Temple and Lehmann bounds for the Gaussian well in two dimensions, |m| = 1

In the continuum in two dimensions, H = −∇² + V(r) (ħ = 1, mass ½), with V(r) = −10e^(−r²). Bound the lowest level E with |m| = 1, using N-term polynomials in r times r^(3/2) e^(−1.5r) or in r² times r^(3/2) e^(−0.7r²) as reduced radial functions. Errors are relative to the binding energy.

Bounds are rounded outwards (lower ones down, upper ones up). Errors and the gap come from the printed numbers.

Temple's bound, E ≥ ⟨H⟩ − σ²/(ρ − ⟨H⟩) with σ² = ⟨H²⟩ − ⟨H⟩², follows from (H − E)(H − ρ) ≥ 0. It needs a ρ above ⟨H⟩ and no higher than the rest of this sector's spectrum. Bargmann's limit on the number of levels, ∫ r max(−V, 0) dr/2 ≈ 2.500, doesn't exclude a second one, but a validated node count does, so ρ = 0. For reference, node counting gives −0.78241 < E < −0.78240. The tables give the N-term Ritz upper bound, that state's variance and Temple bound, and Lehmann's lower bound. Brackets give errors from the middle of the node count's interval.

For u = r^(3/2) e^(−1.5r), Hu/u = 4.5/r − 2.25 − 10e^(−r²). ⟨1/r⟩ = 1 and ⟨e^(−r²)⟩ ≈ 0.2954906, so ⟨H⟩ ≈ −0.704906. The square is 20.25/r² − 20.25/r + 5.0625 − 90e^(−r²)/r + 45e^(−r²) + 100e^(−2r²), so ⟨H²⟩ ≈ 30.375 − 20.250 + 5.063 − 40.998 + 13.297 + 15.858 ≈ 3.345 and σ² ≈ 2.848. Temple subtracts 2.848/0.7049 ≈ 4.040.
With u normalized and ru added, the matrices of 1, H and H² are S ≈ [[1, 1.33333], [1.33333, 2.22222]], H ≈ [[−0.704906, −0.90071], [−0.90071, −0.308746]] and G ≈ [[3.3446, −0.557634], [−0.557634, 4.64265]]. From the unrounded entries, Ritz's equation is λ² − 1.18505λ − 1.33569 ≈ 0. Lehmann's bound, the best Temple bound in the span, is the root below ρ of det(G − ρH − λ(H − ρS)), here λ² − 8.94444λ − 25.6330 ≈ 0.
N | Ritz | its σ² | its Temple bound | Lehmann
1 | −0.704 (10%) | 2.848 | −4.75 (507%) | −4.75 (507%)
2 | −0.706 (9.8%) | 3.20 | −5.24 (570%) | −2.29 (193%)
3 | −0.721 (7.8%) | 1.984 | −3.48 (345%) | −1.645 (110%)
4 | −0.761 (2.7%) | 0.4254 | −1.321 (69%) | −0.936 (20%)
6 | −0.7809 (0.19%) | 0.1821 | −1.015 (30%) | −0.886 (13%)
8 | −0.7812 (0.15%) | 0.132 | −0.951 (22%) | −0.812 (3.8%)
At N = 8 (1.2 s), the Ritz state's innermost 1% of probability carries 80% of σ², and its outermost 1% carries under 1%.

For u = r^(3/2) e^(−0.7r²), Hu/u = 5.6 − 1.96r² − 10e^(−r²). ⟨r²⟩ = 10/7 ≈ 1.4285714 and ⟨e^(−r²)⟩ = 49/144 ≈ 0.34027778, so ⟨H⟩ ≈ −0.602778. The square is 31.36 − 21.952r² + 3.8416r⁴ − 112e^(−r²) + 39.2r²e^(−r²) + 100e^(−2r²), so ⟨H²⟩ ≈ 31.3600 − 31.3600 + 11.7600 − 38.1111 + 11.1157 + 16.9550 ≈ 1.7196 and σ² ≈ 1.356. Temple subtracts 1.356/0.6028 ≈ 2.250.
Adding r²u gives S ≈ [[1, 1.42857], [1.42857, 3.06122]], H ≈ [[−0.602778, −0.835648], [−0.835648, 2.16973]] and G ≈ [[1.71965, 3.45155], [3.45155, 21.9302]]. From the unrounded entries, Ritz's equation is λ² − 2.65781λ − 1.96605 ≈ 0. Lehmann's is λ² − 1.85394λ − 12.8598 ≈ 0.
N | Ritz | its σ² | its Temple bound | Lehmann
1 | −0.602 (23%) | 1.356 | −2.86 (266%) | −2.86 (266%)
2 | −0.602 (23%) | 1.344 | −2.84 (263%) | −2.78 (255%)
3 | −0.7589 (3.0%) | 0.190 | −1.010 (29%) | −0.995 (27%)
4 | −0.759 (3.0%) | 0.2164 | −1.045 (34%) | −0.962 (23%)
6 | −0.7775 (0.63%) | 0.0462 | −0.837 (7.0%) | −0.809 (3.4%)
8 | −0.7809 (0.19%) | 0.0128 | −0.798 (2.0%) | −0.7876 (0.66%)
At N = 8 (50 ms), the Ritz state's innermost 1% of probability carries 7% of σ², and its outermost 1% carries 41%.

With ρ = 0, the tables give at best −0.7876 ≤ E ≤ −0.7812, a gap of 0.82%.